Proving Temple's hypothesis for ¹Σg⁺ and ³Σu⁺ in N₂¹²⁺ at R = 1 bohr

Two electrons move in the continuum around fixed nuclei: N(1) and N(2) are a distance R apart, where R = 1. In atomic units Ĥ = h₁ + h₂ + 1/r₁₂, with h = −∇²/2 − 7/r_N(1) − 7/r_N(2). Energies omit the nuclear repulsion, 49/1 = 49. The point group is D∞h, of whose rotations about the z axis only multiples of 45° are used to sort the states. In each of the sectors ¹Σg⁺ (totally symmetric) and ³Σu⁺ (transforming like z), the levels are E₀ ≤ E₁ ≤ …, with each multiplet counted once. How much repulsion must a bound on E₁ keep for Temple's inequality to bound E₀?

Bounds are rounded outwards (lower ones and ρ down, upper ones up). Gaps and widths come from the printed numbers, and the gaps are rounded up.

For a normalized ψ of K symmetrized correlated Gaussians, λ = ⟨Ĥ⟩ is an upper bound and r = (Ĥ − λ)ψ is the residual. If λ < ρ ≤ E₁, then (Ĥ − E₀)(Ĥ − ρ) ≥ 0, which gives Temple's E₀ ≥ λ − ‖r‖²/(ρ − λ). Even with half its kinetic energy, h is certified to stay above −65. So with T the electrons' kinetic energy and any s > 0, Ĥ + c ≥ (T + s)/2 for c = 130 + s/2. Dividing the product by Ĥ + c discounts the residual's short wavelengths, and gives the weighted bound E₀ ≥ λ − μ(ρ + c)/(ρ − λ) for a certified μ ≥ 2⟨r|(T + s)⁻¹|r⟩. Both norms are rounded up far enough to cover the rounding of λ.

The states of h below −4.4 are counted by the eigenvalues above 1 of its Birman–Schwinger kernel. Expanding that in 1300 Sturmians, with a bound on the rest, shows that eigenvalue number 32 is at most 0.979, so there are only 31: 6×σg + 5×σu + 4×πu + 2×πg + 2×δg + δu + φu. Gaussian orbitals |i⟩ approximate those, and πu + 2×σg + πg + 2×σu more, marked °, allow for correlation. Bounds on their residuals prove h ≥ Σ eᵢ|i⟩⟨i| − 4.4(1 − P), where P projects on all 39. These are the main ones used below, with their radius about the centre of charge and their e:

orbital | √⟨r²⟩ | e
1σg | 0.540 | −31.791
1σu | 0.552 | −31.335
2σg | 0.554 | −15.116
3σg | 1.0 | −11.432
2σu | 1.1 | −10.760
3σu | 1.0 | −7.670
4σg | 1.3 | −7.557
5σu | 1.9 | −4.684
7σu° | 0.97 | −0.480

Without repulsion a configuration has its bare energy, the sum of its e. A state with an electron outside P is only known to lie above −31.791 − 4.4 = −36.191, a ceiling on every bound from these orbitals. Bazley's projection restores part of the repulsion: by Cauchy–Schwarz, 1/r₁₂ is at least the operator that is (Q r₁₂ Q)⁻¹ on a set Q of configurations and 0 elsewhere, so that replacement lowers every level. A bound is set either by an eigenvalue of the matrix inside Q or by something left outside. Q starts from the lowest two configurations. Each later step adds the lowest one outside if that holds the bound down, and otherwise the one that gains most at that step. The first few give a certificate: with their bare energies D on a diagonal and a rounded matrix M ≥ Q r₁₂ Q, completing squares in D + M⁻¹ − x leaves as many negative ones as there are eigenvalues below x. That is done with the exact M⁻¹ and shown rounded, without terms under 0.0005, and rounding M and x can leave it a little below the table's row for the same configurations. The conclusions use each table's last row, and not these short certificates. Each table also shows how far below λ the two bounds on E₀ fall with that ρ, rounded up.

¹Σg⁺ has 8·9/2 (σg⊗σg) + 7·8/2 (σu⊗σu) + 5·6/2 (πu⊗πu) + 3·4/2 (πg⊗πg) + 2·3/2 (δg⊗δg) + 1·2/2 (δu⊗δu) + 1·2/2 (φu⊗φu) = 90 configurations. With K = 128 (18 s), λ = −62.135947, ‖r‖² = 12.3, s = 20, c = 140 and μ = 5.97×10⁻⁶.

added to Q | its bare energy | ρ set by | ρ | ρ − λ | Temple gap | weighted gap
nothing |  | (1σu)² | −62.67 | −0.534053 | no bound | no bound
(1σg)² | −31.791 − 31.791 = −63.582 | Q's matrix | −62.07 | 0.065947 | 187 | 0.007055
(1σu)² | −31.335 − 31.335 = −62.670 | Q's matrix | −59.86 | 2.275947 | 5.41 | 0.000211
1σg 2σg | −31.791 − 15.116 = −46.907 | Q's matrix | −59.78 | 2.355947 | 5.23 | 0.000204
1σu 2σu | −31.335 − 10.760 = −42.095 | Q's matrix | −59.76 | 2.375947 | 5.18 | 0.000202
1σg 3σg | −31.791 − 11.432 = −43.223 | Q's matrix | −59.72 | 2.415947 | 5.10 | 0.000199
1σu 7σu° | −31.335 − 0.480 = −31.815 | Q's matrix | −59.69 | 2.445947 | 5.03 | 0.000197
all 90 |  | Q's matrix | −59.27 | 2.865947 | 4.30 | 0.000169

In this order it takes one configuration to lift ρ above λ. For the first three, with x = −59.787:

rows of M | rows of M⁻¹, to four decimals | diagonal of D + M⁻¹ − x
0.661  −0.351  0.031 | 2.1047  1.1245  0.1140 | −1.6903
−0.351  0.670  −0.129 | 1.1245  2.1483  0.3461 | −0.7347
0.031  −0.129  0.700 | 0.1140  0.3461  1.4873 | 14.3673

The quadratic form is about 14.367(v₃ + 0.008v₁ + 0.024v₂)² − 1.691(v₁ − 0.663v₂)² + 0.0011v₂². Outside Q nothing is below 1σg 3σg at −43.223, so E₁ ≥ −59.787, against the table's −59.78.

³Σu⁺ has 8·7 (σg⊗σu) + 5·3 (πu⊗πg) + 2·1 (δg⊗δu) = 73 configurations. With K = 128 (18 s), λ = −62.0644377, ‖r‖² = 10.8, s = 50, c = 155 and μ = 2.04×10⁻⁶.

added to Q | its bare energy | ρ set by | ρ | ρ − λ | Temple gap | weighted gap
nothing |  | 1σu 2σg | −46.46 | 15.6044377 | 0.693 | 0.0000142
1σg 1σu | −31.791 − 31.335 = −63.126 | 1σu 2σg | −46.46 | 15.6044377 | 0.693 | 0.0000142
1σu 2σg | −31.335 − 15.116 = −46.451 | Q's matrix | −45.10 | 16.9644377 | 0.637 | 0.0000133
1σg 3σu | −31.791 − 7.670 = −39.461 | Q's matrix | −45.06 | 17.0044377 | 0.636 | 0.0000132
1σu 4σg | −31.335 − 7.557 = −38.892 | Q's matrix | −45.05 | 17.0144377 | 0.635 | 0.0000132
1σg 5σu | −31.791 − 4.684 = −36.475 | Q's matrix | −45.04 | 17.0244377 | 0.635 | 0.0000132
1σg 7σu° | −31.791 − 0.480 = −32.271 | Q's matrix | −45.02 | 17.0444377 | 0.634 | 0.0000132
all 73 |  | Q's matrix | −44.93 | 17.1344377 | 0.631 | 0.0000132

Dropping the repulsion already gives ρ > λ. For the first three, with x = −45.061:

rows of M | rows of M⁻¹, to four decimals | diagonal of D + M⁻¹ − x
1.016  −0.111  0.049 | 1.0012  0.1430  −0.0264 | −17.0638
−0.111  0.749  −0.151 | 0.1430  1.3958  0.1959 | 0.0058
0.049  −0.151  1.040 | −0.0264  0.1959  0.9912 | 6.5912

The quadratic form is about −17.064(v₁ − 0.008v₂ + 0.002v₃)² + 6.591(v₃ + 0.030v₂)² + 0.0012v₂². Outside Q nothing is below 1σu 3σg at −42.767, so E₁ ≥ −45.061, against the table's −45.06.

Below, E₀ is enclosed by λ and the smallest gap. Separate Ritz calculations bound E₁ from above. The width of E₀'s enclosure is given relative to the ionization energy (the ion's ground energy, from a separate trial function, less this level's upper bound: −31.774 + 62.135 = 30.361 for ¹Σg⁺, −31.774 + 62.064 = 30.290 for ³Σu⁺).

sector | leading configurations of E₀ → E₁ (uncertified) | E₀ | width | E₁ | E₁ − E₀
¹Σg⁺ | (1σg)² (64%) → (1σu)² (64%) | [−62.136116, −62.135947] | 0.00056% | [−59.27, −58.815] | [2.865, 3.322]
³Σu⁺ | 1σg 1σu (over 99%) → 1σu 2σg (over 99%) | [−62.0644509, −62.0644377] | 0.000044% | [−44.93, −44.865] | [17.134, 17.200]

The second Ritz value of ψ's Gaussians, −44.751 in ³Σu⁺, is above E₁ and would be a false ρ. The lowest triplet is ³Σu⁺, as the same methods give ³Σg⁺ ≥ −45.372, ³Πu ≥ −44.059, ³Πg ≥ −43.605 and at least −39.122 in every other sector.